Where Temple's bound loses for ¹A′, ³A′ and ³A″ in HeH₃³⁺ (pair of crossed bonds 3R/2 apart, R = 1.5 bohr)

Two electrons move in the continuum around fixed nuclei: the bonds He–H(1) and H(2)–H(3) have length R and are perpendicular to each other and to the line between their midpoints, which are 3R/2 apart, where R = 1.5. In atomic units Ĥ = h₁ + h₂ + 1/r₁₂, with h = −∇²/2 − 2/r_He − 1/r_H(1) − 1/r_H(2) − 1/r_H(3). Energies omit the nuclear repulsion, 1/1.5 + 2/1.5 + 2·1/2.4875 + 2·2/2.4875 ≈ 4.412. The point group is Cs, with He at (−0.96, 0.50, 0), H(1) at (−0.80, −0.99, 0), H(2) at (1.36, 0, 0.75) and H(3) at (1.36, 0, −0.75). In each of the sectors ¹A′ (totally symmetric), ³A′ and ³A″ (transforming like z), the levels are E₀ ≤ E₁ ≤ …, with each multiplet counted once. How is a trial function's residual spread over kinetic energy, and what does weighting it gain?

Bounds are rounded outwards (lower ones and ρ down, upper ones up), and gaps and percentages come from the printed numbers. Gaps, w and w·m are rounded up, and shares of ‖r‖² down.

Certified lower bounds on the levels of h include −3.528 (1a′), −2.502 (2a′), −2.138 (3a′), −1.870 (1a″), −1.529 (4a′), −1.430 (2a″) and −1.140 (3a″). Their sums bound the levels of Ĥ, as the repulsion is positive. Bazley's projection, 1/r₁₂ ≥ (Q r₁₂ Q)⁻¹ with Q spanned by the pairs of 35 orbitals, restores part of it:

sector | some low configurations without repulsion | Bazley's E₀ ≥ | Bazley's E₁ ≥
¹A′ | (1a′)² −7.056, 1a′ 2a′ −6.030, 1a′ 3a′ −5.666 | −6.089 | −5.477
³A′ | 1a′ 2a′ −6.030, 1a′ 3a′ −5.666, 1a′ 4a′ −5.057 | −5.579 | −5.131
³A″ | 1a′ 1a″ −5.398, 1a′ 2a″ −4.958, 1a′ 3a″ −4.668 | −4.944 | −4.512

For a normalized ψ of K symmetrized correlated Gaussians, λ = ⟨Ĥ⟩ is an upper bound and r = (Ĥ − λ)ψ is the residual. If λ < ρ ≤ E₁, then (Ĥ − E₀)(Ĥ − ρ) ≥ 0, which gives Temple's E₀ ≥ λ − ‖r‖²/(ρ − λ). Even with half its kinetic energy, h is certified to stay above −6.1. So with T the electrons' kinetic energy and any s > 0, Ĥ + c ≥ (T + s)/2 for c = 12.2 + s/2. Dividing the product by Ĥ + c discounts the residual's short wavelengths, and gives the weighted bound E₀ ≥ λ − μ(ρ + c)/(ρ − λ) for a certified μ ≥ 2⟨r|(T + s)⁻¹|r⟩. Both norms are rounded up far enough to cover the rounding of λ.

Both norms come from m(t) = ⟨r|exp(−tT)|r⟩, in which kinetic energies above about 1/t are damped: ‖r‖² = m(0), and μ must be at least 2∫exp(−st)m(t)dt over t > 0. That integrand is convex, so trapezoids overestimate it, and any μ ≥ Σ w·m will do. The weight w is exp(−st) times the lengths of the intervals beside t, with 2/s for the unbounded one. Each sector's first table has m for several bases, and that sum for the largest, all rounded up. Its second compares some smaller bases' gaps with their error, estimated by the height δ of their λ above the best one.

¹A′ has ρ = −5.477, s = 2 and c = 13.2:

t | m, K = 16 | m, K = 64 | m, K = 256 | w | w·m
0 | 2.20 | 0.468 | 0.0887 | 5.00×10⁻⁶ | 4.44×10⁻⁷
5×10⁻⁶ | not computed | not computed | 0.00656 | 2.00×10⁻⁵ | 1.32×10⁻⁷
2×10⁻⁵ | not computed | not computed | 0.00292 | 9.50×10⁻⁵ | 2.78×10⁻⁷
0.0001 | not computed | 0.0549 | 0.000972 | 0.000480 | 4.67×10⁻⁷
0.0005 | 0.626 | 0.0193 | 0.000338 | 0.00190 | 6.43×10⁻⁷
0.002 | 0.253 | 0.00669 | 0.000142 | 0.00947 | 1.35×10⁻⁶
0.01 | 0.0816 | 0.00218 | 4.68×10⁻⁵ | 0.0471 | 2.21×10⁻⁶
0.05 | 0.0182 | 0.000599 | 1.15×10⁻⁵ | 0.172 | 1.98×10⁻⁶
0.2 | 0.00392 | 0.000111 | 1.92×10⁻⁶ | 0.637 | 1.23×10⁻⁶
1 | 0.000291 | 8.11×10⁻⁶ | 1.17×10⁻⁷ | 0.244 | 2.86×10⁻⁸

The sum is at most 8.77×10⁻⁶. With μ = 8.77×10⁻⁶ and λ = −6.028147 the gap is 8.77×10⁻⁶·7.723/0.551147 ≤ 0.000123, against Temple's 0.0887/0.551147 ≤ 0.161. So E₀ ∈ [−6.028270, −6.028147].

K | λ | δ | ‖r‖² | μ | Temple gap/δ | weighted gap/δ
1 | −5.635 | 0.393 | 6.77 | 0.642 | 109 | 80
2 | −5.883 | 0.145 | 6.22 | 0.234 | 106 | 31
4 | −5.955 | 0.0731 | 4.60 | 0.112 | 132 | 25
8 | −6.001 | 0.0271 | 3.50 | 0.0521 | 246 | 28
32 | −6.0269 | 0.00125 | 0.991 | 0.00284 | 1442 | 32

³A′ has ρ = −5.131, s = 2 and c = 13.2:

t | m, K = 16 | m, K = 64 | m, K = 256 | w | w·m
0 | 1.62 | 0.433 | 0.0645 | 5.00×10⁻⁶ | 3.23×10⁻⁷
5×10⁻⁶ | not computed | not computed | 0.00617 | 2.00×10⁻⁵ | 1.24×10⁻⁷
2×10⁻⁵ | not computed | not computed | 0.00267 | 9.50×10⁻⁵ | 2.54×10⁻⁷
0.0001 | not computed | 0.0568 | 0.000695 | 0.000480 | 3.34×10⁻⁷
0.0005 | 0.380 | 0.0209 | 0.000224 | 0.00190 | 4.26×10⁻⁷
0.002 | 0.153 | 0.00654 | 9.12×10⁻⁵ | 0.00947 | 8.64×10⁻⁷
0.01 | 0.0607 | 0.00180 | 3.38×10⁻⁵ | 0.0471 | 1.60×10⁻⁶
0.05 | 0.0148 | 0.000430 | 8.91×10⁻⁶ | 0.172 | 1.54×10⁻⁶
0.2 | 0.00312 | 7.87×10⁻⁵ | 1.61×10⁻⁶ | 0.637 | 1.03×10⁻⁶
1 | 0.000270 | 5.35×10⁻⁶ | 1.00×10⁻⁷ | 0.244 | 2.44×10⁻⁸

The sum is at most 6.52×10⁻⁶. With μ = 6.52×10⁻⁶ and λ = −5.568125 the gap is 6.52×10⁻⁶·8.069/0.437125 ≤ 0.000121, against Temple's 0.0645/0.437125 ≤ 0.148. So E₀ ∈ [−5.568246, −5.568125].

K | λ | δ | ‖r‖² | μ | Temple gap/δ | weighted gap/δ
1 | −5.185 | 0.383 | 5.35 | 0.586 | 259 | 229
2 | −5.429 | 0.139 | 5.26 | 0.231 | 127 | 45
4 | −5.521 | 0.0471 | 3.72 | 0.0773 | 203 | 34
8 | −5.548 | 0.0201 | 2.40 | 0.0273 | 286 | 26
32 | −5.5670 | 0.00113 | 0.891 | 0.00249 | 1808 | 41

³A″ has ρ = −4.512, s = 2 and c = 13.2:

t | m, K = 16 | m, K = 64 | m, K = 256 | w | w·m
0 | 1.58 | 0.441 | 0.0784 | 2.00×10⁻⁵ | 1.57×10⁻⁶
2×10⁻⁵ | not computed | not computed | 0.00361 | 0.000100 | 3.61×10⁻⁷
0.0001 | not computed | 0.0585 | 0.00137 | 0.000480 | 6.58×10⁻⁷
0.0005 | 0.423 | 0.0212 | 0.000547 | 0.00190 | 1.04×10⁻⁶
0.002 | 0.164 | 0.00793 | 0.000258 | 0.00947 | 2.45×10⁻⁶
0.01 | 0.0561 | 0.00257 | 9.90×10⁻⁵ | 0.0471 | 4.67×10⁻⁶
0.05 | 0.0172 | 0.000705 | 2.80×10⁻⁵ | 0.172 | 4.82×10⁻⁶
0.2 | 0.00462 | 0.000136 | 5.23×10⁻⁶ | 0.637 | 3.34×10⁻⁶
1 | 0.000402 | 8.34×10⁻⁶ | 2.91×10⁻⁷ | 0.244 | 7.11×10⁻⁸

The sum is at most 1.90×10⁻⁵. With μ = 1.90×10⁻⁵ and λ = −4.932446 the gap is 1.90×10⁻⁵·8.688/0.420446 ≤ 0.000393, against Temple's 0.0784/0.420446 ≤ 0.187. So E₀ ∈ [−4.932839, −4.932446].

K | λ | δ | ‖r‖² | μ | Temple gap/δ | weighted gap/δ
1 | −4.533 | 0.399 | 4.28 | 0.535 | 511 | 555
2 | −4.778 | 0.154 | 4.57 | 0.211 | 112 | 45
4 | −4.872 | 0.0604 | 3.38 | 0.0885 | 155 | 35
8 | −4.906 | 0.0264 | 2.79 | 0.0444 | 268 | 37
32 | −4.9311 | 0.00135 | 0.838 | 0.00294 | 1481 | 45

At most 2.72 m(t) of ‖r‖² can lie at kinetic energies T < 1/t, so the rest lies higher. That share is shown for the largest basis, using a lower bound on its ‖r‖². The table also gives the factors by which the error and the two norms fall as K grows, and the enclosure's width relative to the ionization energy (the ion's ground energy, from a separate trial function, less this level's upper bound: −3.525 + 6.028 = 2.503 for ¹A′, −3.525 + 5.568 = 2.043 for ³A′, −3.525 + 4.932 = 1.407 for ³A″).

sector | share of ‖r‖² | K | δ falls by | μ by | ‖r‖² by | width | seconds for the largest basis
¹A′ | 1 − 2.72·0.00656/0.0885 ≥ 79% at T > 200000 | 4 → 32 | 58 | 39 | 4.6 | 0.0049% | 100
³A′ | 1 − 2.72·0.00617/0.0644 ≥ 73% at T > 200000 | 4 → 32 | 42 | 31 | 4.2 | 0.0059% | 110
³A″ | 1 − 2.72·0.00361/0.0781 ≥ 87% at T > 50000 | 4 → 32 | 45 | 30 | 4.0 | 0.028% | 100